Charge transfer with seven strictly correlated electrons on 8 sites of a square lattice

A finite lattice model has seven electrons, at most two per site. The sites are A (0,0), B (1,0), C (2,0), D (1,1), E (5,0), F (4,1), G (4,2), H (5,2):

  A B C     E
    D     F
          G H

The screened pair energy 100 exp(−r/5)/r is rounded to w = 82, 53, 34, 29, 20, 18, 17, 13, 11, 11, 9, 7, 6 at squared distances r² = 1, 2, 4, 5, 8, 9, 10, 13, 16, 17, 20, 25, 29. A pair on one site has w = 250. For 0 ≤ x ≤ 1 the mean occupations are ρ = A 1.7 − x, B 0.9, C x, D 1, E 0.6, F 0.7, G 1.3, H 0.8. A plan is a mixture of configurations (lists of occupied sites) with these means, and V(x) is the least mean repulsion of any plan.

The pair energies are
    A   B   C   D   E   F   G   H
A 250  82  34  53   7  11   9   6
B     250  82  82  11  17  13   9
C         250  53  18  29  20  13
D             250  11  18  17  11
E                 250  53  29  34
F                     250  82  53
G                         250  82
H                             250

Lower bounds. For a potential u on the sites, let c be the least of repulsion minus summed u over the 1016 configurations. Averaging over a plan gives V(x) ≥ c + Σ u_i ρ_i(x), a line of slope u_C − u_A. Each u below is optimal at the stated x, and a configuration that attains c is in brackets.
1. At x = 0, u = (266, 144, 40, 94, 0, 96, 262, 80) has c = 1042 − 1294 = −252 (AABDEGG) and Σuρ = 1147.6 − 226x, so V ≥ 895.6 − 226x.
2. At x = 1, u = (39, 133, 86, 83, 0, 122, 281, 76) has c = 859 − 903 = −44 (ABCDEGG) and Σuρ = 780.5 + 47x, so V ≥ 736.5 + 47x.
3. Lines 1 and 2 cross at x ≈ 0.58, where u = (266, 188, 86, 108, 0, 122, 288, 83) has c = 1017 − 1382 = −365 (AABCEGG) and Σuρ = 1255.6 − 180x, so V ≥ 890.6 − 180x.
4. Lines 1 and 3 cross at x ≈ 0.11, where u = (266, 187, 83, 108, 0, 97, 263, 80) has c = 1017 − 1328 = −311 (AABCEGG) and Σuρ = 1202.3 − 183x, so V ≥ 891.3 − 183x.
5. Lines 2 and 3 cross at x ≈ 0.68, where u = (216, 138, 86, 90, 0, 122, 288, 83) has c = 854 − 1101 = −247 (AACDFGH) and Σuρ = 1107.6 − 130x, so V ≥ 860.6 − 130x.
6. Lines 3 and 4 cross at x ≈ 0.23, where u = (266, 187, 85, 108, 0, 99, 265, 82) has c = 1017 − 1334 = −317 (AABCEGG) and Σuρ = 1207.9 − 181x, so V ≥ 890.9 − 181x.
7. Lines 2 and 5 cross at x ≈ 0.70, where u = (41, 133, 86, 85, 0, 122, 283, 78) has c = 859 − 911 = −52 (ABCDEGG) and Σuρ = 790.1 + 45x, so V ≥ 738.1 + 45x.

Upper bounds. At both ends, and wherever the highest line changes, a plan attains it:
x = 0: 0.4 AABDFGH + 0.2 AABDEGG + 0.2 ABDEFGH + 0.1 AADEFGH + 0.1 ABDEGGH costs 0.4·956 + 0.2·1042 + 0.2·690 + 0.1·812 + 0.1·856 = 895.6.
Lines 1 and 4, x = 4.3/43 = 0.1: 0.4 AABDFGH + 0.3 ABDEFGH + 0.1 AABDEGG + 0.1 AACDEGG + 0.1 ABDEGGH costs 0.4·956 + 0.3·690 + 0.1·1042 + 0.1·938 + 0.1·856 = 873.
Lines 4 and 6, x = 0.4/2 = 0.2: 0.4 AABDFGH + 0.3 ABDEFGH + 0.1 AACDEGG + 0.1 ABCDEGG + 0.1 ABDEGGH costs 0.4·956 + 0.3·690 + 0.1·938 + 0.1·859 + 0.1·856 = 854.7.
Lines 6 and 3, x = 0.3: 0.3 AABDFGH + 0.3 ABDEFGH + 0.2 ABCDEGG + 0.1 AACDFGH + 0.1 ABDEGGH costs 0.3·956 + 0.3·690 + 0.2·859 + 0.1·854 + 0.1·856 = 836.6.
Lines 3 and 5, x = 30/50 = 0.6: 0.3 ABCDFGH + 0.3 ABDEFGH + 0.2 ABCDEGG + 0.1 AACDFGH + 0.1 ABDEGGH costs 0.3·776 + 0.3·690 + 0.2·859 + 0.1·854 + 0.1·856 = 782.6.
Lines 5 and 7, x = 122.5/175 = 0.7: 0.4 ABCDFGH + 0.3 ABDEFGH + 0.2 ABCDEGG + 0.1 ACDEGGH costs 0.4·776 + 0.3·690 + 0.2·859 + 0.1·804 = 769.6.
Lines 7 and 2, x = 1.6/2 = 0.8: 0.4 ABCDFGH + 0.2 ABCDEGG + 0.2 ABDEFGH + 0.1 ACDEFGH + 0.1 BCDEGGH costs 0.4·776 + 0.2·859 + 0.2·690 + 0.1·643 + 0.1·896 = 774.1.
x = 1: 0.4 ABCDFGH + 0.2 ABCDEGG + 0.2 BCDEFGH + 0.1 ACDEFGH + 0.1 BCDEGGH costs 0.4·776 + 0.2·859 + 0.2·737 + 0.1·643 + 0.1·896 = 783.5.
Mixing neighbouring plans attains it in between, so V is exact throughout. Its greatest sag below its end-to-end chord is 47.53, and relative to that the largest gap was 46% with 2 lines, 8.3% with 3 or 4 and 0.42% with 5 or 6.

At a kink two potentials are optimal, so their difference stops a combination of counts n from fluctuating:
x | slope | in every optimal plan
0.1 | −226 → −183 | 43n(BC) + 14n(D) + n(FG) = 59, and also n(BC) = 1
0.2 | −183 → −181 | n(CFGH) = 3
0.3 | −181 → −180 | 23n(FG) + n(BCH) = 48
0.6 | −180 → −130 | 25n(AB) + 9n(D) = 59
0.7 | −130 → 45 | n(CEF) − 34n(A) = −32
0.8 | 45 → 47 | n(BCEF) = 3
For any bias b between −130 and 45, V(x) − bx is least at x = 0.7.